Raising a lower bound with batches of operators: 7 electrons in 6 orbitals of CH₂=CHCH₂···Cl···N=CH₂ with Cl 2.19 Å from C2 and 2.14 Å from N

The reacting complex CH₂=CHCH₂···Cl···N=CH₂, with Cl 2.19 Å from C2 and 2.14 Å from N, in a straight line. Bond lengths in Å: N–C11 1.25. We keep 7 electrons in 6 delocalized ROHF/6-31G orbitals of the doublet, named by their main parts, and freeze the other 48. Filled in the mean field: 1 = sp(N) − σ(Cl–C2), 2 = sp(N) + σ(Cl–C2), 3 = π(N–C11). Half filled: 4 = p(N). Empty: 5 = σ*(Cl–C2), 6 = π*(N–C11).

Let a_p and b_p remove an up and a down electron from orbital p, and E_pq = a_p†a_q + b_p†b_q. Then H = Σ h_pq E_pq + ½ Σ (pq|rs) (E_pq E_rs − δ_qr E_ps) is defined by these rounded integrals, with h_pq = h_qp and (pq|rs) = (qp|rs) = (rs|pq). Any others are set to zero. That can drop small repulsion integrals. With that and the rounding, this H is only a model of the active space. Energies are in millihartree.
h11 = −3191, h22 = −2078, h33 = −2650, h44 = −2805, h55 = −1500, h66 = −2355, h12 = −373, h14 = 146, h15 = −79, h24 = −266, h25 = −260, h36 = −525, h45 = 263, h56 = −1
(11|11) = 650, (11|22) = 302, (11|33) = 438, (11|44) = 542, (11|55) = 239, (11|66) = 454, (22|22) = 405, (22|33) = 215, (22|44) = 266, (22|55) = 402, (22|66) = 216, (33|33) = 495, (33|44) = 452, (33|55) = 174, (33|66) = 507, (44|44) = 578, (44|55) = 221, (44|66) = 461, (55|55) = 470, (55|66) = 173, (66|66) = 541
(12|12) = 90, (13|13) = 42, (14|14) = 78, (15|15) = 23, (16|16) = 52, (23|23) = 7, (24|24) = 35, (25|25) = 116, (26|26) = 8, (34|34) = 17, (35|35) = 2, (36|36) = 161, (45|45) = 36, (46|46) = 16, (56|56) = 2
(11|12) = 142, (11|14) = −36, (11|15) = 40, (11|24) = 61, (11|25) = 68, (11|36) = 163, (11|45) = −80, (22|12) = −46, (22|14) = −2, (22|15) = −13, (22|24) = −26, (22|25) = 17, (22|36) = 45, (22|45) = 19, (33|12) = 94, (33|14) = −19, (33|15) = 24, (33|24) = 56, (33|25) = 41, (33|36) = 39, (33|45) = −67, (44|12) = 115, (44|14) = −29, (44|15) = 34, (44|24) = 70, (44|25) = 43, (44|36) = 129, (44|45) = −88, (55|12) = −70, (55|14) = −10, (55|15) = −2, (55|24) = −51, (55|25) = −45, (55|36) = 28, (55|45) = 48, (66|12) = 101, (66|14) = −20, (66|15) = 27, (66|24) = 57, (66|25) = 41, (66|36) = 25, (66|45) = −70
(12|14) = 10, (12|15) = 27, (12|24) = 43, (12|25) = 3, (12|36) = 51, (12|45) = −37, (13|16) = 45, (13|23) = 15, (13|26) = 17, (13|34) = −2, (13|35) = 5, (13|46) = −3, (13|56) = 7, (14|15) = −10, (14|24) = 20, (14|25) = −19, (14|36) = −10, (14|45) = 15, (15|25) = −31, (15|36) = 18, (15|45) = −4, (16|23) = 17, (16|26) = 20, (16|34) = −2, (16|35) = 6, (16|46) = −3, (16|56) = 8, (23|26) = 7, (23|34) = 3, (23|35) = 2, (23|46) = 2, (23|56) = 2, (24|25) = 21, (24|36) = 19, (24|45) = −25, (25|36) = 14, (25|45) = −38, (26|34) = 2, (26|35) = 2, (26|46) = 2, (26|56) = 2, (34|35) = −3, (34|46) = 16, (34|56) = −3, (35|46) = −3, (35|56) = 2, (36|45) = −27, (46|56) = −4

E₀ is the lowest energy of this finite-basis H for 7 electrons with total spin 1/2. ⟨H⟩ is linear in the moments γ_pq = ⟨E_pq⟩ and Γ(pq|rs) = ⟨E_pq E_rs⟩ − δ_qr γ_ps, the spin-free one- and two-electron reduced density matrices (RDMs). As H is real, we can take the state to be real, with γ_pq = γ_qp and Γ(pq|rs) = Γ(rs|pq) = Γ(qp|sr). Minimizing ⟨H⟩ over all values of the moments that meet a chosen set of necessary conditions is a semidefinite program, and gives a lower bound (the variational 2-RDM method, or bootstrap).

Our operators are the excitations E_pq, the triplet excitations M_pq = √6 b_p†a_q, the singlet pairs S_pq = b_q a_p + b_p a_q, the triplet pairs T_pq = √6 a_q a_p, the hole pairs S† and T†, and c_p = √2 a_p and c†. The square roots only clear fractions. Averaging a state over all directions of its spin leaves γ and Γ unchanged, so we always do so, for trial states too. Then γ and Γ determine the averages of our operators' products.

The N-representability conditions that we impose are:
- Sum rules, two for the number of electrons and one for the total spin: Σ γ_pp = 7, Σ_r Γ(pq|rr) = 6γ_pq and Σ Γ(pq|qp) = −12.
- Box bounds: 0 ≤ γ_pp ≤ 2, 0 ≤ Γ(pp|qq) ≤ 4, and any other γ is within ±1 and Γ within ±2.
- ⟨A†A⟩ ≥ 0 for each single operator A above.
- The square O†O has ⟨O†O⟩ ≥ 0 for every real combination O of the operators in a chosen basis, so that their moment matrix ⟨A†B⟩ is positive semidefinite. It has a block for each type of operator, and the constant 1 counts as type E. Complete blocks give the P (S, T), Q (S†, T†) and G (E, M) conditions.

This H is small enough to diagonalize, so we do that first. To make a trial state, we take the main kets of the exact lowest state, and optimize and round their amplitudes. This trial state, which we don't normalize, gives an upper bound. In its kets, pq creates the singlet pair a_p†b_q† + a_q†b_p†, pp creates a_p†b_p†, and a lone p creates a_p†.
ψ = 200|11 22 33 4⟩ − 43|11 22 66 4⟩ − 29|11 33 55 4⟩ + 19|11 24 33 5⟩ + 14|11 22 46 3⟩ + 11|11 22 33 5⟩ − 11|11 33 55 2⟩ + 7|11 33 44 5⟩ − 7|12 33 55 4⟩ + 6|11 22 36 4⟩ − 6|11 33 44 2⟩ + 6|11 55 66 4⟩ − 6|22 33 66 4⟩ + 5|11 22 36 5⟩ + 4|11 25 33 4⟩ + 4|22 33 45 1⟩ − 4|25 33 44 1⟩ − 3|11 24 66 5⟩ + 3|11 36 44 2⟩ + 3|12 33 66 4⟩ + 3|13 22 56 4⟩ − 3|14 22 33 5⟩ − 3|22 33 55 4⟩ − 2|11 25 36 4⟩ + 2|11 55 66 2⟩ − 2|22 33 44 5⟩ + |11 34 55 6⟩ + |12 55 66 4⟩
Its energy is U ≈ −11229.564, and its correlation energy, counted from its first ket, is 69. The orbitals hold 1.99, 1.94, 1.90, 1.00, 0.07 and 0.10 electrons. By the gap we mean U minus the lower bound, and by a gain or loss a rise or fall of the lower bound. We also solve with complete blocks beforehand, and use that bound and E₀ to judge our progress and decide when to stop.

We start from the 99 operators that come nearest to annihilating ψ, and add 8 by a quick search that, after each solve, takes the candidate with the highest estimated gain per operator. That gives this basis:
Block E: all but E11, E33, E41, E42, E43, E51, E53, E54, E61, E62 and E64
Block M: all but M41, M42, M43, M51, M52, M53, M54, M61, M62, M63 and M64
Block S: all but S13, S14, S22, S23, S24, S33 and S34
Block S†: all but S45†, S46†, S55†, S56† and S66†
Block T: all but T12, T13, T14, T23, T24 and T34
Block T†: all but T45†, T46† and T56†
Block c: c5, c6
Block c†: c1†, c2†, c3†
The bound is then −11477.4.

For a large molecule, one solve for each operator is too slow, so here we add batches of up to 8. A candidate is an operator or small group that would give its block a negative eigenvalue at the minimizer, and its square is that of the lowest eigenvector. In each round we shortlist up to 80 candidates, by cheap estimates that use ψ. Choices are made before rounding, and ties or very near ties are broken arbitrarily. Gains, losses and computed bounds follow from the rounded gaps, so a very small gain or loss shows as zero. Moments, matrix entries, weights and other diagnostics are each rounded from unrounded values, so they can disagree in the last digits, or show as zero when small. Numbers are computed in floating point unless they are called proved. Proved bounds are rounded outwards, and the windows between them come from the printed numbers, as do percentages. By the minimizer we mean the optimal moments, taken near their analytic centre if they aren't unique.

If a square averages to −v at the minimizer, forcing it up to zero should raise the bound by about kv²/2, where k is its stiffness. A new operator often gains more than that, since it allows other squares too. One extra solve gives the stiffness of every square: 1/k = gᵀ(∇²Φ)⁻¹g, where g is the gradient of that average with respect to the independent moments, and Φ = −μ Σ log det is the interior-point solver's barrier, summed over the blocks and scalar inequalities, at the central path's point with μ = gap/200.

Candidates can overlap, if they push the minimizer the same way. With C_ij = g_iᵀ(∇²Φ)⁻¹g_j, the overlap of two is C_ij/√(C_ii C_jj), and a batch's joint estimate is the maximum of w·v − wᵀCw/2 over weights w ≥ 0. We fill batches in several ways: by violation per operator, by estimate per operator, by whatever adds most to the joint estimate per operator, and by estimate within each of the two most promising blocks, if that gives a full batch that is new. To offset the factors √6, we divide the violations in blocks M, T and T† by 3 before comparing them. We then solve again for each batch and keep the best. The gains of single candidates and pairs are shown only for comparison, and the pairs are mostly those with the lowest and highest overlaps.

The dual solution is a certificate: it writes ⟨H⟩ as the bound plus nonnegative terms, such as weighted squares. A term's slack is its value in ψ, so the slacks add up to the gap and show where the bound, or ψ, falls short. In a tight certificate, an operator's square can therefore have a large weight only if the operator nearly annihilates ψ. A certificate's split into squares isn't unique, so squares that we quote in different places can come from different splits.

Round 1. The gap is 247.8.
The off-diagonal moments that lower the minimizer's energy most, relative to ψ, are γ45 = −0.06 (0.06 in ψ; coefficient 526 in ⟨H⟩, counting every term with this moment), Γ(36|36) = −0.67 (−0.40 in ψ; coefficient 161 in ⟨H⟩), Γ(25|45) = 0.54 (0.05 in ψ; coefficient −76 in ⟨H⟩) and Γ(16|35) = −2 (−0.03 in ψ; coefficient 12 in ⟨H⟩).
The candidates in any of the batches:
add | lowest eigenvector of the enlarged matrix | eigenvalue −v | eigenvector's square in ψ | k | kv²/2 | gain
E53 | 0.6 E53 + 0.3 E16 + 0.3 E35 − 0.3 E34 + … | −3.7 | 0.78 | 14 | 96 | 57.4
E61 | 0.6 E61 + 0.5 E35 − 0.5 E34 − 0.4 E46 + … | −2.7 | 0.72 | 29 | 106 | 51.0
E62 | 0.6 E62 + 0.4 E26 + 0.4 E34 + 0.4 E35 + … | −3.2 | 0.77 | 18 | 92 | 40.0
E64 | 0.7 E64 − 0.4 E35 − 0.4 E16 + 0.4 E26 + … | −3.1 | 0.42 | 23 | 111 | 37.1
M43 | 0.7 M35 + 0.6 M43 + 0.2 M16 − 0.2 M26 + … | −5.4 | 1.1 | 4.0 | 58 | 25.8
M51 | 0.7 M45 + 0.6 M51 − 0.4 M36 + 0.2 M14 + … | −5.1 | 2.0 | 7.9 | 103 | 43.3
M53 | 0.6 M53 − 0.5 M35 + 0.5 M34 + 0.2 M46 + … | −7.2 | 2.1 | 1.1 | 29 | 51.8
M54 | 0.7 M54 + 0.6 M15 + 0.4 M36 + 0.2 M25 + … | −6.3 | 1.2 | 6.1 | 121 | 39.7
M61 | 0.7 M46 + 0.6 M61 − 0.3 M35 + 0.2 M34 + … | −4.7 | 1.9 | 4.8 | 53 | 48.3
M62 | 0.6 M62 − 0.5 M26 − 0.5 M46 − 0.2 M35 + … | −6.7 | 2.0 | 3.0 | 67 | 38.2
M63 | 0.6 M63 + 0.4 M45 − 0.3 M15 − 0.3 M25 + … | −7.1 | 1.9 | 5.4 | 136 | 75.3
M64 | 0.7 M64 + 0.5 M16 − 0.5 M26 + 0.2 M35 + … | −7.7 | 1.2 | 2.5 | 74 | 32.2
S14 | 0.7 S14 − 0.5 S55 − 0.5 S66 − 0.08 S11 + … | −5.1 | 0.55 | 10 | 130 | 28.2
S22 | 0.8 S66 + 0.5 S22 + 0.2 S55 + 0.1 S11 + … | −2.6 | 1.2 | 17 | 57 | 23.9
S24 | 0.7 S66 + 0.7 S24 − 0.2 S55 + 0.08 S11 + … | −3.6 | 0.52 | 4.2 | 27 | 22.5
S33 | 0.6 S33 + 0.5 S55 − 0.5 S45 + 0.2 S66 + … | −4.3 | 1.3 | 2.2 | 20 | 45.2
S45† | 0.7 S33† − 0.7 S45† + 0.2 S11† + 0.07 S24† + … | −3.6 | 0.50 | 8.5 | 55 | 20.6
S55† | 0.6 S55† − 0.5 S14† + 0.5 S33† − 0.1 S24† + … | −4.4 | 1.3 | 2.4 | 23 | 38.5
S66† | 0.6 S66† − 0.4 S14† + 0.4 S22† + 0.4 S24† + … | −5.5 | 1.3 | 7.0 | 106 | 69.1
Some pairs of them:
one | other | overlap | gain from both
E61 | M62 | 0.00 | 91.3
M43 | M54 | −0.05 | 65.5
M43 | S45† | 0.92 | 33.7
M53 | S33 | 0.97 | 81.7
The batches:
filled by | candidates | sum of estimates | joint estimate | gain
most violated | S66†; S14; S55†; S33; E53; S45†; S24; E62 | 549 | 324 | 190.3
highest estimates | M63; S14; M54; E64; E61; S66†; M51; E53 | 909 | 390 | 190.3
best joint estimate | M63; S14; S45†; S22; S24; E53; M51; E61 | 710 | 439 | 187.4
block M only | M63; M54; M51; M64; M62; M43; M61; M53 | 641 | 368 | 178.3
We keep E53, E61, E64, M51, M54, M63, S14 and S66†. To see why E16 and E61 go together, note that E16|22 33 66 4⟩ = E61|11 22 33 4⟩. These kets have amplitudes −6 and 200 in ψ, so they cancel in E16 + 0.03 E61. Its square averages to 0.00094 in ψ, against 0.0025 for E16 alone. The new certificate has E61 in the square of E16 + 0.33 E26 + 0.09 E56 + 0.07 E61 + …, with weight 73, and its cross terms with E61 supply 10 of the coefficient 52 of Γ(16|16) in ⟨H⟩.

Round 2. The gap is 57.5.
Terms with most slack, taking at most one from each block: the square of E25 − 0.75 E55 − 0.58 E22 + 1.11 + … with weight 128 has 17; the square of M25 − 0.46 M15 + 0.42 M55 + 0.31 M44 + … with weight 37 has 12.
Off the diagonal, the energy is lowered most by γ45 = −0.01 (0.06 in ψ; coefficient 526 in ⟨H⟩), γ36 = 0.030 (−0.004 in ψ; coefficient −1050 in ⟨H⟩), Γ(24|33) = −0.11 (0.10 in ψ; coefficient 112 in ⟨H⟩) and Γ(25|25) = −0.47 (−0.27 in ψ; coefficient 116 in ⟨H⟩).
The candidates in any of the batches:
add | eigenvector | −v | in ψ | k | kv²/2 | gain
E11 | 0.4 E36 + 0.2 E55 + 0.2 E11 − 0.8 + … | −0.0079 | 0.0060 | 22000 | 0.7 | 5.4
E33 | 0.6 E66 + 0.5 E33 − 0.4 E55 − 0.3 E22 + … | −0.048 | 0.0059 | 2000 | 2.3 | 5.4
E41 | 0.6 E15 + 0.5 E25 − 0.4 E45 − 0.3 E41 + … | −0.10 | 0.11 | 250 | 1.3 | 4.7
E42 | 0.6 E15 − 0.5 E45 + 0.4 E42 + 0.3 E25 + … | −0.17 | 0.11 | 75 | 1.1 | 4.9
E43 | 0.7 E35 − 0.6 E46 + 0.3 E13 − 0.2 E43 + … | −0.063 | 0.048 | 200 | 0.4 | 1.1
E51 | 0.5 E14 − 0.4 E15 − 0.4 E36 − 0.2 E51 + … | −0.063 | 0.090 | 580 | 1.2 | 3.4
E54 | 0.5 E24 + 0.5 E36 − 0.4 E54 − 0.3 E14 + … | −0.16 | 0.075 | 220 | 2.8 | 10.3
E62 | 0.6 E26 + 0.5 E16 − 0.3 E34 + 0.08 E62 + … | −0.010 | 0.023 | 710 | <0.1 | 0.3
M52 | 0.8 M25 + 0.4 M24 − 0.3 M15 − 0.3 M52 + … | −0.37 | 0.16 | 60 | 4.1 | 14.2
S22 | 0.8 S55 + 0.3 S45 + 0.3 S44 + 0.2 S22 + … | −0.20 | 0.093 | 170 | 3.4 | 4.0
S24 | 0.8 S45 + 0.4 S55 − 0.3 S24 − 0.2 S66 + … | −0.12 | 0.10 | 220 | 1.6 | 2.1
S33 | 0.8 S66 − 0.5 S45 + 0.2 S33 − 0.1 S36 + … | −0.20 | 0.041 | 120 | 2.4 | 5.6
S45† | 0.6 S11† − 0.5 S45† + 0.4 S33† + 0.4 S24† + … | −0.42 | 0.17 | 33 | 2.9 | 5.3
S46† | 0.9 S34† + 0.2 S46† − 0.2 S26† − 0.2 S16† + … | −0.047 | 0.047 | 370 | 0.4 | 0.6
S55† | 0.7 S22† − 0.3 S12† + 0.3 S44† + 0.3 S55† + … | −0.20 | 0.10 | 100 | 2.0 | 4.7
Some pairs of them:
one | other | overlap | gain from both
E54 | S46† | −0.28 | 11.9
E62 | S24 | 0.04 | 2.4
M52 | S22 | 0.67 | 14.9
S33 | S45† | 0.60 | 10.4
The batches:
filled by | candidates | sum of estimates | joint estimate | gain
most violated | S45†; S22; S33; S55†; E42; E54; S24; M52 | 20.3 | 13 | 40.8
highest estimates | M52; S22; E54; S45†; S33; E33; S55†; S24 | 21.5 | 15 | 35.8
best joint estimate | M52; E54; S33; S46†; S24; E33; E41; S22 | 18.3 | 17 | 37.3
block E only | E54; E33; E41; E51; E42; E11; E43; E62 | 9.8 | 8.4 | 31.7
We keep E42, E54, M52, S22, S24, S33, S45† and S55†.

Round 3. The gap is 16.70.
Terms with most slack: the square of E55 − 0.85 E15 + 0.82 E22 − 1.64 + … with weight 70 has 3.3; the square of M36 − 0.6 M25 + 0.42 M15 + 0.24 M66 + … with weight 31 has 1.3; the square of S11† + 0.78 S12† + 0.45 S36† + 0.36 S15† + … with weight 54 has 1.0.
The candidates in any of the batches:
add | eigenvector | −v | in ψ | k | kv²/2 | gain
E33 | 0.5 E33 + 0.5 E66 − 0.4 E55 − 0.3 E22 + … | −0.021 | 0.0062 | 2000 | 0.44 | 1.82
E41 | 0.6 E25 + 0.5 E36 + 0.4 E15 − 0.2 E41 + … | −0.020 | 0.025 | 3000 | 0.60 | 1.55
E43 | 0.8 E46 + 0.4 E26 + 0.3 E23 + 0.3 E43 + … | −0.079 | 0.056 | 420 | 1.3 | 1.67
E51 | 0.8 E36 + 0.4 E15 − 0.3 E25 + 0.08 E51 + … | −0.011 | 0.018 | 4400 | 0.27 | 0.50
M41 | 0.6 M25 − 0.5 M15 − 0.4 M36 − 0.05 M41 + … | −0.0053 | 0.020 | 3300 | 0.05 | 0.19
M42 | 0.7 M36 − 0.3 M45 + 0.3 M25 − 0.1 M42 + … | −0.049 | 0.045 | 220 | 0.26 | 0.69
M61 | 0.6 M35 + 0.6 M16 − 0.3 M34 − 0.08 M61 + … | −0.027 | 0.037 | 340 | 0.12 | 0.32
S34 | 0.8 S46 − 0.4 S56 + 0.2 S34 + 0.2 S35 + … | −0.024 | 0.048 | 360 | 0.10 | 0.13
S46† | 0.7 S34† + 0.6 S23† + 0.3 S46† + 0.2 S35† + … | −0.069 | 0.062 | 180 | 0.43 | 0.58
S56† | 0.8 S13† + 0.4 S23† + 0.3 S16† + 0.06 S56† + … | −0.0046 | 0.0042 | 4400 | 0.05 | 0.08
T45† | 0.7 T12† + 0.4 T15† − 0.4 T14† − 0.09 T45† + … | −0.017 | 0.018 | 900 | 0.13 | 0.24
Some pairs of them:
one | other | overlap | gain from both
E41 | E51 | −0.30 | 2.36
E43 | M42 | 0.68 | 2.12
M42 | S46† | 0.74 | 1.01
S34 | S56† | −0.04 | 0.22
The batches:
filled by | candidates | sum of estimates | joint estimate | gain
most violated | E43; S46†; S34; E33; E41; M42; E51; M61 | 3.52 | 2.9 | 6.46
highest estimates | E43; E41; E33; S46†; M42; E51; T45†; M61 | 3.55 | 3.0 | 6.48
best joint estimate | E43; E41; E51; E33; M41; S56†; T45†; S34 | 2.94 | 3.3 | 6.30
We keep E33, E41, E43, E51, M42, M61, S46† and T45†. The sum E33 + E66 counts the electrons in π(N–C11) and π*(N–C11) together, and that number fluctuates much less than its parts: its variance is 0.0049 in ψ, against 0.17 for E33 alone. The new certificate has E33 in the square of E66 + 0.96 E33 − 0.94 E36 − 0.66 E55 + …, with weight 52.

With 24 operators added, the bound is −11239.78 and the gap is 10.22. We stop here, because little is left to gain in this way.

To judge what completing one block would gain, we can add up kv²/2 over the negative eigenvectors that it would have at the last minimizer:
block | lowest eigenvalue | Σ kv²/2 | gain
E | −0.0059 | 0.14 | 0.27
M | −0.016 | 0.21 | 0.59
S | −0.0080 | 0.02 | 0.03
S† | −0.0052 | 0.05 | 0.17
T | 0.0062 | 0 | 0.00
T† | −0.00021 | <0.01 | 0.01
Completing every block, which gives all of P, Q and G, would leave a gap of 9.48. Adding the T1 and T2 conditions as well, ⟨O†O + OO†⟩ ≥ 0 for every cubic O, would leave 2.541.

The sum-of-squares certificate for the conditions that we chose, rounded to rational numbers and verified in exact arithmetic, proves E₀ ≥ −11239.79. These are some of its main squares:
weight | operator | slack
206 | E55 + 0.88 E22 − 0.44 E12 − 1.4 + … | 1.2
172 | E36 − 0.34 E66 − 0.33 E33 + 0.64 + … | 0.9
72 | M25 − 0.47 M15 − 0.16 M52 + 0.12 M44 + … | 0.5
56 | E25 − 0.4 E14 + 0.33 E15 + 0.69 + … | 0.3
40 | M36 + 0.33 M66 + 0.29 M33 − 0.22 M63 + … | 0.8
28 | S55 + 0.29 S45 + 0.25 S44 − 0.21 S24 + … | 0.2
The sum E22 + E55 counts the electrons in sp(N) + σ(Cl–C2) and σ*(Cl–C2) together, and that number fluctuates much less than its parts: its variance is 0.015 in ψ, against 0.12 for E55 alone.
The sum E33 + E66 counts the electrons in π(N–C11) and π*(N–C11) together, and that number fluctuates much less than its parts: its variance is 0.0049 in ψ, against 0.18 for E66 alone.
Note that M25|11 33 55 4⟩ = −M52|11 22 33 4⟩. These kets have amplitudes −29 and 200 in ψ, so they cancel in M25 − 0.14 M52. Its square averages to 0.045 in ψ, against 0.16 for M25 alone.

With the trial state, we have proved −11239.79 ≤ E₀ ≤ −11229.56, a window of 10.23, or 15% of ψ's correlation energy. Our earlier diagonalization gave E₀ ≈ −11230.98, so the lower bound is off by 8.81 and the upper by 1.42.